Raising a lower bound one three-body moment at a time: 7 electrons in 5 orbitals of H₃C···F···NH₂ with F 1.56 Å from C and 1.97 Å from N

The reacting complex H₃C···F···NH₂, with F 1.56 Å from C and 1.97 Å from N, in a straight line. We keep 7 electrons in 5 atom-centred combinations of ROHF/6-31G orbitals of the doublet, and freeze the other 20. They are 1 = sp(F→C), 2 = sp(C→F), 3 = p(F), 4 = sp(N), 5 = p(N).

Let a_p and b_p remove an up and a down electron from orbital p, and E_pq = a_p†a_q + b_p†b_q. Then H = Σ h_pq E_pq + ½ Σ (pq|rs) (E_pq E_rs − δ_qr E_ps) is defined by these rounded integrals, with h_pq = h_qp and (pq|rs) = (qp|rs) = (rs|pq). Any others are set to zero. That can drop small repulsion integrals. With that and the rounding, this H is only a model of the active space. Energies are in millihartree.
h11 = −3917, h22 = −2146, h33 = −3650, h44 = −2865, h55 = −2661, h12 = −274, h13 = 4, h14 = 3, h15 = 62, h23 = 5, h24 = −9, h25 = 14, h35 = 1, h45 = −151
(11|11) = 1062, (11|22) = 459, (11|33) = 858, (11|44) = 261, (11|55) = 279, (22|22) = 698, (22|33) = 384, (22|44) = 166, (22|55) = 169, (33|33) = 897, (33|44) = 268, (33|55) = 284, (44|44) = 775, (44|55) = 624, (55|55) = 696
(12|12) = 13, (13|13) = 63, (14|14) = 2, (15|15) = 3, (23|23) = 4, (35|35) = 3, (45|45) = 77
(11|12) = −11, (11|14) = 24, (11|15) = 11, (11|24) = −2, (11|25) = −2, (11|34) = 8, (11|35) = −4, (11|45) = 35, (22|12) = 19, (22|14) = 8, (22|24) = −3, (22|34) = 3, (22|45) = 13, (33|12) = −15, (33|14) = 16, (33|15) = 10, (33|25) = −2, (33|34) = 7, (33|35) = −3, (33|45) = 35, (44|12) = −4, (44|14) = −5, (44|15) = 3, (44|24) = −3, (44|25) = −6, (44|35) = −2, (44|45) = 7, (55|12) = −5, (55|14) = −5, (55|15) = 3, (55|24) = −2, (55|25) = −7, (55|45) = 24
(13|35) = −4, (15|45) = −3

E₀ is the lowest energy of this finite-basis H for N↑ = 4 up and N↓ = 3 down electrons. Write u_p = a_p†a_p and d_p = b_p†b_p for the occupations. ⟨H⟩ is linear in the moments, the expectation values of normal-ordered products, which make up the reduced density matrices (RDMs). As H is real, we can take the state to be real, so that a product and its adjoint have the same moment. Minimizing ⟨H⟩ over all values of the moments that meet a chosen set of necessary conditions is a semidefinite program, and gives a lower bound (the variational 2-RDM method, or bootstrap).

The N-representability conditions that we impose are:
- Sum rules: ⟨(N↑ − 4)X⟩ = ⟨(N↓ − 3)X⟩ = 0, where X is 1, a_p†a_q or b_p†b_q.
- Products of occupations have the moments of some probability distribution over determinants. Any other moment has the box bounds ±0.5.
- The square O†O has ⟨O†O⟩ ≥ 0 for every real combination O of the operators in a chosen basis, so that their moment matrix ⟨A†B⟩ is positive semidefinite. It has a block for each way of changing N↑ and N↓: a†a (with b†b and 1), a†b, b†a, aa, ba, bb, a†a†, a†b†, b†b†, a, b, a† and b†. Complete blocks give the P (pair), Q (hole pair) and G (particle–hole) conditions.

This H is small enough to diagonalize, so we do that first. To make a trial state, we take the main kets of the exact lowest state, and optimize and round their amplitudes. This trial state, which we don't normalize, gives an upper bound. In its kets, pq creates the singlet pair a_p†b_q† + a_q†b_p†, pp creates a_p†b_p†, and a lone p creates a_p†.
ψ = 100|11 33 44 5⟩ + 80|12 33 44 5⟩ + 36|22 33 44 5⟩ + 15|11 33 44 2⟩ + 13|33 44 55 1⟩ + 10|11 24 33 5⟩ + 8|33 44 55 2⟩ − 7|22 33 44 1⟩ − 5|14 22 33 5⟩ + 4|11 33 55 4⟩ − 4|15 33 44 2⟩ − 2|11 22 44 5⟩ − 2|11 44 55 3⟩ − 2|14 33 55 2⟩ − |12 44 55 3⟩
Its energy is U ≈ −13636.600, and its correlation energy, counted from the determinant of its most occupied natural orbitals, is 26. The orbitals hold 1.36, 0.66, 2.00, 1.99 and 1.00 electrons, each rounded separately. By the gap we mean U minus the lower bound, and by a gain or loss a rise or fall of the lower bound.

Let T be a product that moves one or two electrons, and let Π project on a pattern of occupations of some spin orbitals that T leaves alone, its spectators. The Cauchy–Schwarz inequality gives |⟨ΠT⟩| ≤ √(⟨ΠT†T⟩⟨ΠTT†⟩), which is the condition from a 2×2 moment matrix. For T = a1†a2, say, T†T = u2(1 − u1) and TT† = u1(1 − u2). So the right side has the probabilities of the determinants that ΠT acts on and leads to, and our distribution gives both. With one spectator for a T that moves two electrons, or two for a T that moves one, the left sides for all the patterns share a single new three-body moment z: the average of T times the spectators' occupations. Each confines z to an interval, and if the intervals don't meet, the minimizer is ruled out.

We start with these operators in the basis:
Complete blocks: a†a†, a†b†, b†b†
The bound is then −13671.1.

At each step we add one three-body moment with its inequalities. A candidate's conflict is the highest lower end of its intervals minus the lowest upper end, which is never positive in a true state. We work it out for every new moment whose patterns can all occur. Where it is positive, we shortlist the moments with the largest conflicts, the best by a cheap score that uses ψ, and a few at random. We try each candidate by solving again, and keep the best. Those that we show or work through are picked afterwards: the winner, and a random sample of the others. Choices are made before rounding, and ties or very near ties are broken arbitrarily. Gains, losses and computed bounds follow from the rounded gaps, so a very small gain or loss shows as zero. Moments, matrix entries, weights and other diagnostics are each rounded from unrounded values, so they can disagree in the last digits, or show as zero when small. Numbers are computed in floating point unless they are called proved. Proved bounds are rounded outwards, and the windows between them come from the printed numbers, as do percentages. By the minimizer we mean the optimal moments, taken near their analytic centre if they aren't unique.

Step 1. The gap is 34.5. We try 19 candidates, and show 7.
The off-diagonal moments that lower the minimizer's energy most, relative to ψ, are ⟨b1†b5⟩ = −0.16 (−0.08 in ψ; coefficient 124 in ⟨H⟩, counting every term with this moment), ⟨a1†a5⟩ = −0.12 (−0.06 in ψ; coefficient 124 in ⟨H⟩), ⟨d3b1†b5⟩ = −0.16 (−0.08 in ψ; coefficient 28 in ⟨H⟩) and ⟨u1b1†b5⟩ = −0.15 (−0.05 in ψ; coefficient 22 in ⟨H⟩).
The minimizer's likeliest determinants have these probabilities (and in ψ): u2u3u4u5d1d3d4 0.31 (0.28), u1u3u4u5d1d3d4 0.30 (0.39), u1u3u4u5d2d3d4 0.27 (0.25), u1u2u3u4d3d4d5 0.069 (0.0006), u2u3u4u5d2d3d4 0.030 (0.051), u1u3u4u5d1d2d3 0.0053 (0.0039), u1u2u3u4d1d3d4 0.0052 (0.0088).
(a) Take T = b1†b5 and z = ⟨u2d2T⟩. The minimizer has ⟨T⟩ = −0.163 (−0.08 in ψ; coefficient 124 in ⟨H⟩), ⟨u2T⟩ = −0.014 (−0.029 in ψ; coefficient 0 in ⟨H⟩) and ⟨d2T⟩ = −0.002 (0.0000 in ψ; coefficient 0 in ⟨H⟩).
For u2 = 1 and d2 = 1, |z| ≤ √(0.00072 × 0) = 0.000.
For u2 = 1 and d2 = 0, |⟨u2T⟩ − z| ≤ √(0.0723 × 0.314) = 0.151, so −0.165 ≤ z ≤ 0.137.
For u2 = 0 and d2 = 1, |⟨d2T⟩ − z| ≤ √(0.00014 × 0.0058) = 0.001, so −0.003 ≤ z ≤ −0.001.
For u2 = 0 and d2 = 0, |⟨T⟩ − ⟨u2T⟩ − ⟨d2T⟩ + z| ≤ √(0 × 0.30) = 0.000, so 0.147 ≤ z ≤ 0.147.
The conflict is 0.148, and adding z gains 9.8.
(b) Take T = b1†b5 and z = ⟨u5d2T⟩. The minimizer has ⟨T⟩ = −0.163 (−0.08 in ψ; coefficient 124 in ⟨H⟩), ⟨u5T⟩ = −0.163 (−0.08 in ψ; coefficient 6 in ⟨H⟩) and ⟨d2T⟩ = −0.002 (0.0000 in ψ; coefficient 0 in ⟨H⟩).
For u5 = 1 and d2 = 1, |z| ≤ √(0.00086 × 0.0058) = 0.002.
For u5 = 1 and d2 = 0, |⟨u5T⟩ − z| ≤ √(0.00291 × 0.61) = 0.042, so −0.205 ≤ z ≤ −0.121.
For u5 = 0 and d2 = 1, |⟨d2T⟩ − z| ≤ √(0 × 0) = 0.000, so −0.002 ≤ z ≤ −0.002.
For u5 = 0 and d2 = 0, |⟨T⟩ − ⟨u5T⟩ − ⟨d2T⟩ + z| ≤ √(0.069 × 0.0052) = 0.019, so −0.021 ≤ z ≤ 0.017.
The conflict is 0.119, and adding z gains 4.5.
Other candidates:
T | spectators | conflict | gain
b1†b2 | u2, d4 | 0.069 | 17.2
b1†b2 | u5, d3 | 0.072 | 15.3
b1†b5 | u5, d4 | 0.12 | 4.4
a2†b1†b5a5 | d2 | 0.014 | 0.3
b2†b5 | u4, d1 | 0.0012 | 0.0
We keep T = b1†b2 with spectators u2 and d4.

Step 2. The gap is 17.29. We try 18 candidates, and show 7.
(a) Take T = a1†a5 and z = ⟨d1d5T⟩. The minimizer has ⟨T⟩ = −0.085 (−0.060 in ψ; coefficient 124 in ⟨H⟩), ⟨d1T⟩ = −0.051 (−0.0493 in ψ; coefficient 22 in ⟨H⟩) and ⟨d5T⟩ = −0.037 (0.00 in ψ; coefficient 6 in ⟨H⟩).
For d1 = 1 and d5 = 1, |z| ≤ √(0.0011 × 0.00095) = 0.001.
For d1 = 1 and d5 = 0, |⟨d1T⟩ − z| ≤ √(0.30 × 0) = 0.000, so −0.051 ≤ z ≤ −0.051.
For d1 = 0 and d5 = 1, |⟨d5T⟩ − z| ≤ √(0 × 0.024) = 0.000, so −0.037 ≤ z ≤ −0.037.
For d1 = 0 and d5 = 0, |⟨T⟩ − ⟨d1T⟩ − ⟨d5T⟩ + z| ≤ √(0.039 × 0.0068) = 0.016, so −0.019 ≤ z ≤ 0.013.
The conflict is 0.050, and adding z gains 4.74.
(b) Take T = a2†b1†b5a5 and z = ⟨d4T⟩. The minimizer has ⟨T⟩ = −0.0086 (−0.0076 in ψ; coefficient 0 in ⟨H⟩).
For d4 = 1, |z| ≤ √(0.0033 × 0) = 0.0000.
For d4 = 0, |⟨T⟩ − z| ≤ √(0.0024 × 0) = 0.0000, so −0.0086 ≤ z ≤ −0.0086.
The conflict is 0.0086, and adding z gains 0.08.
Other candidates:
T | spectators | conflict | gain
a1†a2 | d1, d5 | 0.029 | 4.64
a2†a5 | d2, d5 | 0.081 | 3.80
b1†b5 | u2, d4 | 0.057 | 3.81
b1†b5 | u5, d4 | 0.082 | 3.48
b4†b5 | u2, d1 | 0.025 | 0.47
We keep T = a1†a5 with spectators d1 and d5.

Step 3. The gap is 12.55. We try 20 candidates, and show 7.
Off the diagonal, the energy is lowered most by ⟨b1†b5⟩ = −0.107 (−0.080 in ψ; coefficient 124 in ⟨H⟩), ⟨b4†b5⟩ = −0.016 (−0.022 in ψ; coefficient −302 in ⟨H⟩), ⟨d1b4†b5⟩ = −0.034 (−0.022 in ψ; coefficient 70 in ⟨H⟩) and ⟨u1b4†b5⟩ = −0.026 (−0.016 in ψ; coefficient 70 in ⟨H⟩).
(a) Take T = a1†a2 and z = ⟨d2d5T⟩. The minimizer has ⟨T⟩ = 0.445 (0.4477 in ψ; coefficient −548 in ⟨H⟩), ⟨d2T⟩ = 0.118 (0.115 in ψ; coefficient 38 in ⟨H⟩) and ⟨d5T⟩ = −0.013 (0.004 in ψ; coefficient −10 in ⟨H⟩).
For d2 = 1 and d5 = 1, |z| ≤ √(0.00023 × 0.0012) = 0.001.
For d2 = 1 and d5 = 0, |⟨d2T⟩ − z| ≤ √(0.0390 × 0.271) = 0.103, so 0.015 ≤ z ≤ 0.221.
For d2 = 0 and d5 = 1, |⟨d5T⟩ − z| ≤ √(0.0015 × 0.0063) = 0.003, so −0.016 ≤ z ≤ −0.010.
For d2 = 0 and d5 = 0, |⟨T⟩ − ⟨d2T⟩ − ⟨d5T⟩ + z| ≤ √(0.2978 × 0.355) = 0.325, so −0.665 ≤ z ≤ −0.015.
The conflict is 0.030, and adding z gains 5.48.
(b) Take T = b1†b5 and z = ⟨u4d2T⟩. The minimizer has ⟨T⟩ = −0.107 (−0.080 in ψ; coefficient 124 in ⟨H⟩), ⟨u4T⟩ = −0.105 (−0.080 in ψ; coefficient 6 in ⟨H⟩) and ⟨d2T⟩ = −0.002 (0.0000 in ψ; coefficient 0 in ⟨H⟩).
For u4 = 1 and d2 = 1, |z| ≤ √(0.0014 × 0.0061) = 0.003.
For u4 = 1 and d2 = 0, |⟨u4T⟩ − z| ≤ √(0.0076 × 0.662) = 0.071, so −0.176 ≤ z ≤ −0.034.
For u4 = 0 and d2 = 1, |⟨d2T⟩ − z| ≤ √(0 × 0) = 0.000, so −0.002 ≤ z ≤ −0.002.
For u4 = 0 and d2 = 0, |⟨T⟩ − ⟨u4T⟩ − ⟨d2T⟩ + z| ≤ √(0.0092 × 0) = 0.000, so 0.000 ≤ z ≤ 0.000.
The conflict is 0.034, and adding z gains 0.88.
Other candidates:
T | spectators | conflict | gain
a1†a2 | d1, d5 | 0.029 | 5.15
b1†b5 | u2, d2 | 0.040 | 2.47
a3†b1†b5a4 | d4 | 0.00022 | 0.00
b2†b5 | u1, d1 | 0.054 | 2.32
b4†b5 | u1, d2 | 0.024 | 0.32
We keep T = a1†a2 with spectators d2 and d5.

Step 4. The gap is 7.07. We try 15 candidates, and show 7.
The minimizer's likeliest determinants have these probabilities (and in ψ): u1u3u4u5d1d3d4 0.38 (0.39), u2u3u4u5d1d3d4 0.29 (0.28), u1u3u4u5d2d3d4 0.24 (0.25), u2u3u4u5d2d3d4 0.047 (0.051), u1u2u3u5d3d4d5 0.010 (0.0002), u1u2u3u4d1d3d4 0.0093 (0.0088), u1u3u4u5d3d4d5 0.0044 (0.0066).
Take T = b2†b5 and z = ⟨u1d1T⟩. The minimizer has ⟨T⟩ = −0.070 (−0.055 in ψ; coefficient 28 in ⟨H⟩), ⟨u1T⟩ = 0.023 (−0.04 in ψ; coefficient −4 in ⟨H⟩) and ⟨d1T⟩ = −0.001 (−0.0020 in ψ; coefficient −4 in ⟨H⟩).
For u1 = 1 and d1 = 1, |z| ≤ √(0.0014 × 0.0044) = 0.002.
For u1 = 1 and d1 = 0, |⟨u1T⟩ − z| ≤ √(0.0174 × 0.252) = 0.066, so −0.043 ≤ z ≤ 0.089.
For u1 = 0 and d1 = 1, |⟨d1T⟩ − z| ≤ √(0.00070 × 0.0015) = 0.001, so −0.002 ≤ z ≤ 0.000.
For u1 = 0 and d1 = 0, |⟨T⟩ − ⟨u1T⟩ − ⟨d1T⟩ + z| ≤ √(0 × 0.047) = 0.000, so 0.092 ≤ z ≤ 0.092.
The conflict is 0.092, and adding z gains 3.39.
Other candidates:
T | spectators | conflict | gain
b1†b5 | u2, d2 | 0.062 | 3.45
b1†b5 | u2, d3 | 0.058 | 2.57
b1†b5 | u2, d4 | 0.062 | 3.45
a2†b1†b5a3 | d4 | 0.00080 | 0.00
b2†b5 | u1, d4 | 0.090 | 3.36
b2†b5 | u2, d1 | 0.076 | 2.70
We keep T = b1†b5 with spectators u2 and d2.

Step 5. The gap is 3.62. We try 21 candidates, and show 10.
Off the diagonal, the energy is lowered most by ⟨b4†b5⟩ = −0.011 (−0.022 in ψ; coefficient −302 in ⟨H⟩), ⟨b1†b5⟩ = −0.097 (−0.080 in ψ; coefficient 124 in ⟨H⟩), ⟨d1b4†b5⟩ = −0.030 (−0.022 in ψ; coefficient 70 in ⟨H⟩) and ⟨d3b1†b5⟩ = −0.097 (−0.080 in ψ; coefficient 28 in ⟨H⟩).
Take T = b1†b5 and z = ⟨u1d2T⟩. The minimizer has ⟨T⟩ = −0.097 (−0.080 in ψ; coefficient 124 in ⟨H⟩), ⟨u1T⟩ = −0.056 (−0.0540 in ψ; coefficient 22 in ⟨H⟩) and ⟨d2T⟩ = −0.003 (0.0000 in ψ; coefficient 0 in ⟨H⟩).
For u1 = 1 and d2 = 1, |z| ≤ √(0.0016 × 0.0055) = 0.003.
For u1 = 1 and d2 = 0, |⟨u1T⟩ − z| ≤ √(0.0138 × 0.394) = 0.074, so −0.130 ≤ z ≤ 0.018.
For u1 = 0 and d2 = 1, |⟨d2T⟩ − z| ≤ √(0.000067 × 0.00022) = 0.000, so −0.003 ≤ z ≤ −0.003.
For u1 = 0 and d2 = 0, |⟨T⟩ − ⟨u1T⟩ − ⟨d2T⟩ + z| ≤ √(0 × 0.28) = 0.000, so 0.038 ≤ z ≤ 0.038.
The conflict is 0.041, and adding z gains 1.81.
Other candidates:
T | spectators | conflict | gain
a2†a4 | d1, d2 | 0.035 | 0.85
b1†b5 | u4, d3 | 0.019 | 0.32
b1†b5 | u4, d4 | 0.024 | 0.63
a1†b2†b1a4 | d5 | 0.041 | 0.69
a1†b2†b5a2 | d1 | 0.053 | 0.62
a1†b2†b5a2 | d4 | 0.051 | 0.57
a2†b2†b1a4 | d3 | 0.049 | 0.72
a2†b2†b1a4 | d4 | 0.049 | 0.72
b4†b5 | u2, d2 | 0.038 | 0.47
We keep T = b1†b5 with spectators u1 and d2.

Step 6. The gap is 1.810. We try 15 candidates, and show 9.
(a) Take T = a2†a3 and z = ⟨d2d5T⟩. The minimizer has ⟨T⟩ = −0.0076 (0.000 in ψ; coefficient 10 in ⟨H⟩), ⟨d2T⟩ = 0.0030 (0.0000 in ψ; coefficient 0 in ⟨H⟩) and ⟨d5T⟩ = −0.0049 (0.000 in ψ; coefficient 0 in ⟨H⟩).
For d2 = 1 and d5 = 1, |z| ≤ √(0.0014 × 0.00000033) = 0.0000.
For d2 = 1 and d5 = 0, |⟨d2T⟩ − z| ≤ √(0.25 × 0.0000155) = 0.0020, so 0.0010 ≤ z ≤ 0.0050.
For d2 = 0 and d5 = 1, |⟨d5T⟩ − z| ≤ √(0.0068 × 0.00029) = 0.0014, so −0.0063 ≤ z ≤ −0.0035.
For d2 = 0 and d5 = 0, |⟨T⟩ − ⟨d2T⟩ − ⟨d5T⟩ + z| ≤ √(0.38 × 0) = 0.0000, so 0.0057 ≤ z ≤ 0.0057.
The conflict is 0.0092, and adding z gains 0.014.
(b) Take T = b4†b5 and z = ⟨u2d2T⟩. The minimizer has ⟨T⟩ = −0.009 (−0.022 in ψ; coefficient −302 in ⟨H⟩), ⟨u2T⟩ = 0.014 (−0.007 in ψ; coefficient 26 in ⟨H⟩) and ⟨d2T⟩ = 0.015 (0.000 in ψ; coefficient 26 in ⟨H⟩).
For u2 = 1 and d2 = 1, |z| ≤ √(0.00000070 × 0.055) = 0.000.
For u2 = 1 and d2 = 0, |⟨u2T⟩ − z| ≤ √(0.00182 × 0.29) = 0.023, so −0.009 ≤ z ≤ 0.037.
For u2 = 0 and d2 = 1, |⟨d2T⟩ − z| ≤ √(0.00140 × 0.25) = 0.019, so −0.004 ≤ z ≤ 0.034.
For u2 = 0 and d2 = 0, |⟨T⟩ − ⟨u2T⟩ − ⟨d2T⟩ + z| ≤ √(0.00011 × 0.38) = 0.006, so 0.032 ≤ z ≤ 0.044.
The conflict is 0.032, and adding z gains 0.279.
Other candidates:
T | spectators | conflict | gain
a1†a3 | d2, d3 | 0.0090 | 0.016
a1†b1†b2a2 | d5 | 0.00027 | 0.005
a2†b2†b3a3 | d5 | 0.011 | 0.039
b3†b5 | u2, d2 | 0.014 | 0.024
b3†b5 | u2, d4 | 0.019 | 0.034
b4†b5 | u1, d1 | 0.022 | 0.149
b4†b5 | u1, d2 | 0.025 | 0.214
We keep T = b4†b5 with spectators u2 and d2.

Step 7. The gap is 1.531. We try 17 candidates, and show 7.
The minimizer's likeliest determinants have these probabilities (and in ψ): u1u3u4u5d1d3d4 0.38 (0.39), u2u3u4u5d1d3d4 0.28 (0.28), u1u3u4u5d2d3d4 0.25 (0.25), u2u3u4u5d2d3d4 0.049 (0.051), u1u2u3u4d1d3d4 0.0093 (0.0088), u1u3u4u5d3d4d5 0.0065 (0.0066), u1u3u4u5d1d2d3 0.0038 (0.0039).
Take T = a1†b2†b5a2 and z = ⟨d1T⟩. The minimizer has ⟨T⟩ = −0.0442 (−0.026 in ψ; coefficient 0 in ⟨H⟩).
For d1 = 1, |z| ≤ √(0.00122 × 0.0043) = 0.0023.
For d1 = 0, |⟨T⟩ − z| ≤ √(0.002296 × 0.248) = 0.0239, so −0.0681 ≤ z ≤ −0.0203.
The conflict is 0.0180, and adding z gains 0.074.
Other candidates:
T | spectators | conflict | gain
a2†a3 | d2, d3 | 0.011 | 0.016
a2†a3 | d2, d5 | 0.0092 | 0.014
b1†b5 | u4, d4 | 0.00052 | 0.010
b2†b5 | u1, d1 | 0.0059 | 0.068
b3†b5 | u2, d4 | 0.018 | 0.024
a1†b5†b3a2 | d4 | 0.013 | 0.018
We keep T = a1†b2†b5a2 with spectator d1.

Step 8. The gap is 1.457. We try 16 candidates, and show 8.
Take T = a1†b1†b5a5 and z = ⟨d4T⟩. The minimizer has ⟨T⟩ = 0.0089 (0.005 in ψ; coefficient 6 in ⟨H⟩).
For d4 = 1, |z| ≤ √(0.00223 × 0.0092) = 0.0045.
For d4 = 0, |⟨T⟩ − z| ≤ √(0.000086 × 0) = 0.0000, so 0.0089 ≤ z ≤ 0.0089.
The conflict is 0.0044, and adding z gains 0.068.
Other candidates:
T | spectators | conflict | gain
a1†a3 | d2, d5 | 0.0079 | 0.012
a2†a3 | d2, d3 | 0.011 | 0.014
a2†a3 | d2, d5 | 0.0091 | 0.012
a2†b2†b3a3 | d5 | 0.011 | 0.049
b3†b5 | u2, d1 | 0.013 | 0.058
a1†b5†b3a2 | d4 | 0.013 | 0.027
a4†b5†b1a5 | d4 | 0.00087 | 0.043
We keep T = a1†b1†b5a5 with spectator d4.

Step 9. The gap is 1.389. We try 16 candidates, and show 9.
(a) Take T = b3†b5 and z = ⟨u2d1T⟩. The minimizer has ⟨T⟩ = 0.0288 (0.014 in ψ; coefficient 2 in ⟨H⟩), ⟨u2T⟩ = 0.0091 (0.003 in ψ; coefficient 0 in ⟨H⟩) and ⟨d1T⟩ = 0.0278 (0.011 in ψ; coefficient −8 in ⟨H⟩).
For u2 = 1 and d1 = 1, |z| ≤ √(0.001160 × 0.292) = 0.0184.
For u2 = 1 and d1 = 0, |⟨u2T⟩ − z| ≤ √(0.000075 × 0.054) = 0.0020, so 0.0071 ≤ z ≤ 0.0111.
For u2 = 0 and d1 = 1, |⟨d1T⟩ − z| ≤ √(0.000101 × 0.388) = 0.0063, so 0.0215 ≤ z ≤ 0.0341.
For u2 = 0 and d1 = 0, |⟨T⟩ − ⟨u2T⟩ − ⟨d1T⟩ + z| ≤ √(0 × 0.25) = 0.0000, so 0.0081 ≤ z ≤ 0.0081.
The conflict is 0.0134, and adding z gains 0.058.
(b) Take T = b3†b5 and z = ⟨u2d2T⟩. The minimizer has ⟨T⟩ = 0.0288 (0.014 in ψ; coefficient 2 in ⟨H⟩), ⟨u2T⟩ = 0.0091 (0.003 in ψ; coefficient 0 in ⟨H⟩) and ⟨d2T⟩ = 0.0017 (0.0031 in ψ; coefficient 0 in ⟨H⟩).
For u2 = 1 and d2 = 1, |z| ≤ √(0.000077 × 0.056) = 0.0021.
For u2 = 1 and d2 = 0, |⟨u2T⟩ − z| ≤ √(0.001159 × 0.290) = 0.0183, so −0.0092 ≤ z ≤ 0.0274.
For u2 = 0 and d2 = 1, |⟨d2T⟩ − z| ≤ √(0.000101 × 0.252) = 0.0050, so −0.0033 ≤ z ≤ 0.0067.
For u2 = 0 and d2 = 0, |⟨T⟩ − ⟨u2T⟩ − ⟨d2T⟩ + z| ≤ √(0 × 0.38) = 0.0000, so −0.0180 ≤ z ≤ −0.0180.
The conflict is 0.0159, and adding z gains 0.049.
Other candidates:
T | spectators | conflict | gain
a1†a3 | d2, d3 | 0.0090 | 0.015
a1†a3 | d2, d5 | 0.0079 | 0.013
a2†a3 | d2, d3 | 0.011 | 0.015
a1†b1†b3a3 | d5 | 0.0030 | 0.042
a2†b2†b3a3 | d1 | 0.010 | 0.042
b3†b5 | u2, d4 | 0.019 | 0.033
a1†b5†b3a2 | d4 | 0.014 | 0.028
We keep T = b3†b5 with spectators u2 and d1.

Step 10. The gap is 1.331. We try 16 candidates, and show 11.
The minimizer's likeliest determinants have these probabilities (and in ψ): u1u3u4u5d1d3d4 0.38 (0.39), u2u3u4u5d1d3d4 0.28 (0.28), u1u3u4u5d2d3d4 0.25 (0.25), u2u3u4u5d2d3d4 0.049 (0.051), u1u2u3u4d1d3d4 0.0094 (0.0088), u1u3u4u5d3d4d5 0.0064 (0.0066), u1u3u4u5d1d2d3 0.0041 (0.0039).
(a) Take T = a2†b1†b5a3 and z = ⟨d4T⟩. The minimizer has ⟨T⟩ = −0.00031 (0.0001 in ψ; coefficient 0 in ⟨H⟩).
For d4 = 1, |z| ≤ √(0.0064 × 0.000000000019) = 0.00000.
For d4 = 0, |⟨T⟩ − z| ≤ √(0.0017 × 0) = 0.00000, so −0.00031 ≤ z ≤ −0.00031.
The conflict is 0.00031, and adding z gains 0.000.
(b) Take T = a1†b2†b3a3 and z = ⟨d4T⟩. The minimizer has ⟨T⟩ = 0.0086 (0.0066 in ψ; coefficient 0 in ⟨H⟩).
For d4 = 1, |z| ≤ √(0.28 × 0) = 0.0000.
For d4 = 0, |⟨T⟩ − z| ≤ √(0.0014 × 0.0000015) = 0.0000, so 0.0086 ≤ z ≤ 0.0086.
The conflict is 0.0086, and adding z gains 0.031.
Other candidates:
T | spectators | conflict | gain
a2†a3 | d1, d5 | 0.0048 | 0.007
a2†a3 | d2, d5 | 0.0086 | 0.012
a2†a3 | d3, d5 | 0.0046 | 0.012
a2†a4 | d1, d2 | 0.0013 | 0.012
a1†b1†b3a3 | d5 | 0.0028 | 0.023
a2†b2†b3a3 | d1 | 0.0093 | 0.028
a2†b2†b3a3 | d4 | 0.010 | 0.030
a2†b2†b3a3 | d5 | 0.010 | 0.030
a4†b5†b2a5 | d3 | 0.00044 | 0.005
We keep T = a1†b2†b3a3 with spectator d4.

Step 11. The gap is 1.300. We try 16 candidates, and show 7.
Take T = b1†b2 and z = ⟨u5d4T⟩. The minimizer has ⟨T⟩ = 0.43655 (0.4375 in ψ; coefficient −548 in ⟨H⟩), ⟨u5T⟩ = 0.43020 (0.4334 in ψ; coefficient −10 in ⟨H⟩) and ⟨d4T⟩ = 0.43473 (0.4375 in ψ; coefficient −8 in ⟨H⟩).
For u5 = 1 and d4 = 1, |z| ≤ √(0.2995 × 0.6662) = 0.44668.
For u5 = 1 and d4 = 0, |⟨u5T⟩ − z| ≤ √(0.001829 × 0.00281) = 0.00227, so 0.42793 ≤ z ≤ 0.43247.
For u5 = 0 and d4 = 1, |⟨d4T⟩ − z| ≤ √(0.002951 × 0.00995) = 0.00542, so 0.42931 ≤ z ≤ 0.44015.
For u5 = 0 and d4 = 0, |⟨T⟩ − ⟨u5T⟩ − ⟨d4T⟩ + z| ≤ √(0.00010 × 0) = 0.00000, so 0.42838 ≤ z ≤ 0.42838.
The conflict is 0.00093, and adding z gains 0.042.
Other candidates:
T | spectators | conflict | gain
a2†a3 | d1, d5 | 0.0045 | 0.004
a2†a3 | d3, d4 | 0.0054 | 0.005
a2†a5 | d1, d2 | 0.0030 | 0.011
a2†a5 | d4, d5 | 0.0028 | 0.009
b2†b3 | u3, d5 | 0.0042 | 0.001
b3†b5 | u2, d4 | 0.0023 | 0.003
We keep T = b1†b2 with spectators u5 and d4.

With 11 three-body moments, the bound is −13637.858 and the gap is 1.258. We stop here to keep the program small. This is what each of the earlier moments is now worth:
T | spectators | gain when added | loss if removed now
b1†b2 | u2, d4 | 17.2 | 4.36
a1†a5 | d1, d5 | 4.74 | 0.568
a1†a2 | d2, d5 | 5.48 | 6.86
b1†b5 | u2, d2 | 3.45 | 3.29
b1†b5 | u1, d2 | 1.81 | 1.154
b4†b5 | u2, d2 | 0.279 | 0.319
a1†b2†b5a2 | d1 | 0.074 | 0.054
a1†b1†b5a5 | d4 | 0.068 | 0.062
b3†b5 | u2, d1 | 0.058 | 0.035
a1†b2†b3a3 | d4 | 0.031 | 0.030
For comparison, complete P, Q and G conditions with our distribution over determinants but none of these inequalities would leave a gap of 0.264. Adding the T1 and T2 conditions as well, ⟨O†O + OO†⟩ ≥ 0 for every cubic O, would leave 0.234.

The sum-of-squares certificate for the conditions that we chose, rounded to rational numbers and verified in exact arithmetic, proves E₀ ≥ −13637.858.

With the trial state, we have proved −13637.858 ≤ E₀ ≤ −13636.599, a window of 1.259, or 4.8% of ψ's correlation energy. Our earlier diagonalization gave E₀ ≈ −13636.834, so the lower bound is off by 1.024 and the upper by 0.235.